Lehmann's bounds on two ¹A₁g levels of two electrons on four charges 2/3 (square, R = 2.5 bohr)

Two electrons move in the continuum around fixed point charges: X(1), X(2), X(3) and X(4) go round a square of side R, where R = 2.5. In atomic units Ĥ = h₁ + h₂ + 1/r₁₂, with h = −∇²/2 − (2/3)/r_X(1) − (2/3)/r_X(2) − (2/3)/r_X(3) − (2/3)/r_X(4). Energies omit the Coulomb energy among the centres, 4·(4/9)/2.5 + 2·(4/9)/3.5355 ≈ 0.963. The point group is D4h, with X(1) at (1.77, 0, 0), X(2) at (0, 1.77, 0), X(3) at (−1.77, 0, 0) and X(4) at (0, −1.77, 0). In the sector ¹A₁g (totally symmetric), the levels are E₀ ≤ E₁ ≤ …, with each multiplet counted once. Enclose the lowest few together.

Energy bounds are rounded outwards (lower ones and ρ down, upper ones up), and certified gaps are rounded up. The height above E₀ and its percentage come from the printed bounds.

The states of h below −0.171 are counted by the eigenvalues above 1 of its Birman–Schwinger kernel. Expanding that in 1540 Sturmians, with a bound on the rest, shows that eigenvalue number 30 is at most 0.956, so there are only 29: 5×a₁g + 5×eu + 4×a₂u + 2×b₁g + 2×b₂g + 2×eg + b₂u + b₁u. Gaussian orbitals |i⟩ approximate those, and 2×a₁g + b₁g + 2×eu + b₂g + eg more, marked °, allow for correlation. Bounds on their residuals prove h ≥ Σ eᵢ|i⟩⟨i| − 0.171(1 − P), where P projects on all 39. These are the main ones used below, with their radius about the centre of charge and their e:

orbital | √⟨r²⟩ | e
1a₁g | 2.01 | −1.0841
1eu | 2.63 | −0.7708
2a₁g | 4.6 | −0.4615
3a₁g | 4.7 | −0.3607
4a₁g | 8.4 | −0.2516
5a₁g | 9.0 | −0.2089
6a₁g° | 5.7 | −0.1299

Without repulsion a configuration has its bare energy, the sum of its e. A state with an electron outside P is only known to lie above −1.0841 − 0.171 = −1.2551, a ceiling on every bound from these orbitals. Bazley's projection restores part of the repulsion: by Cauchy–Schwarz, 1/r₁₂ is at least the operator that is (Q r₁₂ Q)⁻¹ on a set Q of configurations and 0 elsewhere, so that replacement lowers every level.

Alone in Q, a configuration is lifted by 1/⟨r₁₂⟩, which is less than its true ⟨1/r₁₂⟩, while the others stay at their bare energies. The lowest few are:

sector | configuration | bare | ⟨r₁₂⟩ | bare + 1/⟨r₁₂⟩ | ⟨1/r₁₂⟩
¹A₁g | (1a₁g)² | −1.0841 − 1.0841 = −2.1682 | 2.608 | −1.78 | 0.493
¹A₁g | 1a₁g 2a₁g | −1.0841 − 0.4615 = −1.5456 | 4.563 | −1.33 | 0.306
¹A₁g | (1eu)² | −0.7708 − 0.7708 = −1.5416 | 3.313 | −1.24 | 0.440
¹A₁g | 1a₁g 3a₁g | −1.0841 − 0.3607 = −1.4448 | 4.732 | −1.23 | 0.261
¹A₁g | 1a₁g 4a₁g | −1.0841 − 0.2516 = −1.3357 | 8.055 | −1.21 | 0.173
¹A₁g | 1a₁g 5a₁g | −1.0841 − 0.2089 = −1.2930 | 8.659 | −1.18 | 0.152
¹A₁g | 1a₁g 6a₁g° | −1.0841 − 0.1299 = −1.2140 | 4.941 | −1.01 | 0.375

That projection supplies a ρ ≤ Eₙ. Take the lowest n Ritz functions ψ of K correlated Gaussians, with upper bounds λ and residuals r = (Ĥ − λ)ψ. If their matrix of (Ĥ − x)(Ĥ − ρ) has k negative eigenvalues, then at least k levels lie between x and ρ, so Eₙ₋ₖ > x. That is Lehmann's bound. Even with half its kinetic energy, h is certified to stay above −1.33. So with T the electrons' kinetic energy and any s > 0, Ĥ + c ≥ (T + s)/2 for c = 2.66 + s/2. Dividing the product by Ĥ + c gives a weighted bound, in which (ρ + c)μ takes the place of ‖r‖² when x is near λ, for a certified μ ≥ 2⟨r|(T + s)⁻¹|r⟩. For comparison, "one by one" estimates the gap from applying that to single functions from the top down, each taking as its ρ the better of the result for the level above and Bazley's bound on it.

¹A₁g has 7·8/2 (a₁g⊗a₁g) + 7·8/2 (eu⊗eu) + 4·5/2 (a₂u⊗a₂u) + 3·4/2 (b₁g⊗b₁g) + 3·4/2 (b₂g⊗b₂g) + 3·4/2 (eg⊗eg) + 1·2/2 (b₂u⊗b₂u) + 1·2/2 (b₁u⊗b₁u) = 86 configurations. With Q made from the lowest orbitals:

orbitals | size of Q | E₀ ≥ | E₁ ≥ | E₂ ≥
1 | 1 | −1.7849 | −1.5456 | −1.5416
3 | 2 | −1.7747 | −1.5456 | −1.4448
4 | 3 | −1.7730 | −1.5456 | −1.4448
5 | 4 | −1.7726 | −1.5456 | −1.4448
7 | 7 | −1.7660 | −1.4448 | −1.3357
12 | 13 | −1.7647 | −1.3357 | −1.3068
17 | 24 | −1.7626 | −1.3090 | −1.2930
29 | 51 | −1.7618 | −1.3085 | ceiling
33 | 66 | −1.7567 | −1.3057 | ceiling
39 | 86 | −1.7539 | −1.3044 | ceiling

Take n = 2, ρ = −1.256, s = 0.5 and c = 2.91. In brackets is each Ritz value's gap to its weighted lower bound, with both rounded outwards:

K | λ₀ | λ₁ | seconds
4 | −1.728 (0.279) | −1.286 (0.561) | 0.5
8 | −1.741 (0.032) | −1.2961 (0.2504) | 1.2
16 | −1.7443 (0.0057) | −1.2986 (0.0660) | 3.3
32 | −1.7448 (0.0012) | −1.2994 (0.0109) | 8.6
64 | −1.74495 (0.00012) | −1.2995 (0.0013) | 26
128 | −1.744968 (0.000013) | −1.29958 (0.00015) | 91

At K = 128, the certified gaps compare with the estimates from the matrix's diagonal alone:

level | ‖r‖²/(ρ − λ) | unweighted gap | μ(ρ + c)/(ρ − λ) | weighted gap | one by one
E₀ | 0.00375/0.488968 ≈ 0.0077 | 0.0078 | 3.52×10⁻⁶·1.654/0.488968 ≈ 1.2×10⁻⁵ | 0.000013 | 1.3×10⁻⁵
E₁ | 0.00385/0.04358 ≈ 0.088 | 0.089 | 3.81×10⁻⁶·1.654/0.04358 ≈ 0.00014 | 0.00015 | 0.00014

level | leading configurations (uncertified) | best enclosure | height above E₀
E₀ | (1a₁g)² 91% | [−1.744981, −1.744968] | —
E₁ | 1a₁g 2a₁g 72%, 1a₁g 4a₁g 22% | [−1.29973, −1.29958] | [0.445238, 0.445401] (±0.018%)